Is CSi₂ linear or bent?

Let ρ be the departure of the Si–C–Si angle of CSi₂ from 180°, in radians, and model the bend as motion in a whole plane with radius ρ. In cm⁻¹,

H = −1.72∇² + V, V = −586.1ρ² − 557.4ρ⁴ + 417ρ⁶.

V was fitted to CCSD(T)/def2-TZVPP energies along a relaxed scan to ρ = 1.4 (rms error 4 cm⁻¹), and K = 1.72 comes from the mass-weighted length of that path's inner part; the rounded numbers define H. Its levels E(n, ℓ) have n radial nodes and angular momentum ℓ. Bound γ = 1 − 4[E(0,1) − E(0,0)]/[E(1,0) − E(0,0)], which is −1 for a harmonic linear molecule and +1 for a rigidly bent one. All claims are about this model, not about experiment.

Bounds, including derived ones, are rounded outwards (lower ones down, upper ones up). Slacks come from the printed numbers.

V is lowest, −789.26, at an angle of 115.6°. Put t = ρ². The uncertainty relation in sector ℓ is ⟨−∇²⟩⟨t⟩ ≥ (ℓ + 1)², so a line under V(t) gives a bound. V exceeds its tangent at t = b by (−557.4 + 834b + 417t)(t − b)², which is nonnegative only for b ≥ 0.668. For ℓ = 0, b = 1.2628 gives −790.59 + 2√(1.72·1.0550238), so E(0,0) ≥ −788. For ℓ = 1, b = 1.2644 gives −794.73 + 4√(1.72·4.3297874), so E(0,1) ≥ −784. For ℓ = 2, b = 1.267 gives −801.49 + 6√(1.72·9.664939), so E(0,2) ≥ −778.

From above, the radial function ρ^p exp(−kt) has ⟨tʲ⟩ = (p + 1)…(p + j)/(2k)ʲ and kinetic energy 2Kk(1 + ℓ²/p), or 2Kk at ℓ = 0. For ℓ = 0, p = 32 and k = 13.6 give kinetic energy 46.78 and ⟨V⟩ = −711.08 − 845.32 + 813.75, so E(0,0) ≤ −695.8. For ℓ = 1, p = 32 and k = 13.6 give kinetic energy 48.25 and ⟨V⟩ = −711.08 − 845.32 + 813.75, so E(0,1) ≤ −694.4. For ℓ = 2, p = 32 and k = 13.5 give kinetic energy 52.25 and ⟨V⟩ = −716.34 − 857.89 + 831.97, so E(0,2) ≤ −690.0.

Barta's bound, the least local energy Hψ/ψ of a nodeless radial function, can follow the shape of V. The function exp(−24.2t)(1 + 0.787t)^60 has local energy

(−158.378 − 3969.89t + 4655.93t² − 3318.92t³ + 311.122t⁴ + 258.277t⁵)/(1 + 0.787t)²,

which dips to −703.89 at t = 0.51 and −707.29 at t = 1.3. The table gives its minimum, checked by Sturm's theorem, and each bound's slack, which is its distance to the opposite bound in the last row of the final table, relative to the zero-point energy 91.77.

ℓ | Barta's function | bound | slack | slack of the tangent | slack from above
0 | exp(−24.2t)(1 + 0.787t)^60 | −707.3 | 11% | 99% | 1.8%
1 | ρ exp(−24.03t)(1 + 0.753t)^60 | −707 | 12% | 96% | 1.8%
2 | ρ² exp(−23.9t)(1 + 0.721t)^60 | −704 | 13% | 94% | 1.8%

E(1,0) has a node, so Barta's bound does not reach it. Write V = −1989.12 + 832.78ρ² + (777 + 417ρ²)(ρ² − 1.6)², and replace the square of R = ρ² − 1.6 by RPR ≤ R², where P projects on N states of the oscillator in front (and likewise for ρR, with ρ times those states), as Bazley and Fox do. That lowers every level and leaves a finite matrix. With Ritz values from above, in N + 2 states:

N | E(0,0) | E(0,1) | E(0,2) | E(1,0) | γ | time
4 | [−1219, −459] | [−1154, −506] | [−1088, −544] | [−1148, −188] | no bound | 20 ms
8 | [−725, −694] | [−708, −694] | [−700.0, −690.4] | [−586, −499] | [−0.2, 1.0] | 20 ms
12 | [−697.82, −697.42] | [−696.34, −695.99] | [−691.84, −691.62] | [−525.6, −523.2] | [0.957, 0.976] | 30 ms
16 | [−697.4954, −697.4920] | [−696.0304, −696.0278] | [−691.6427, −691.6404] | [−523.652, −523.600] | [0.96623, 0.96638] | 30 ms
20 | [−697.49273, −697.49268] | [−696.02833, −696.02829] | [−691.64065, −691.64062] | [−523.60528, −523.60452] | [0.966312, 0.966316] | 40 ms

So in this model CSi₂ is close to the bent limit. Its ground level lies below the barrier to linearity, by about 697 cm⁻¹. E(1,0) − E(0,2), which is zero for an oscillator, lies in [168.03, 168.04].

Gaps and ratios use the printed bounds unless stated. Intermediate decimals and uncertified values are each rounded from full precision. The verdict uses the row N = 20.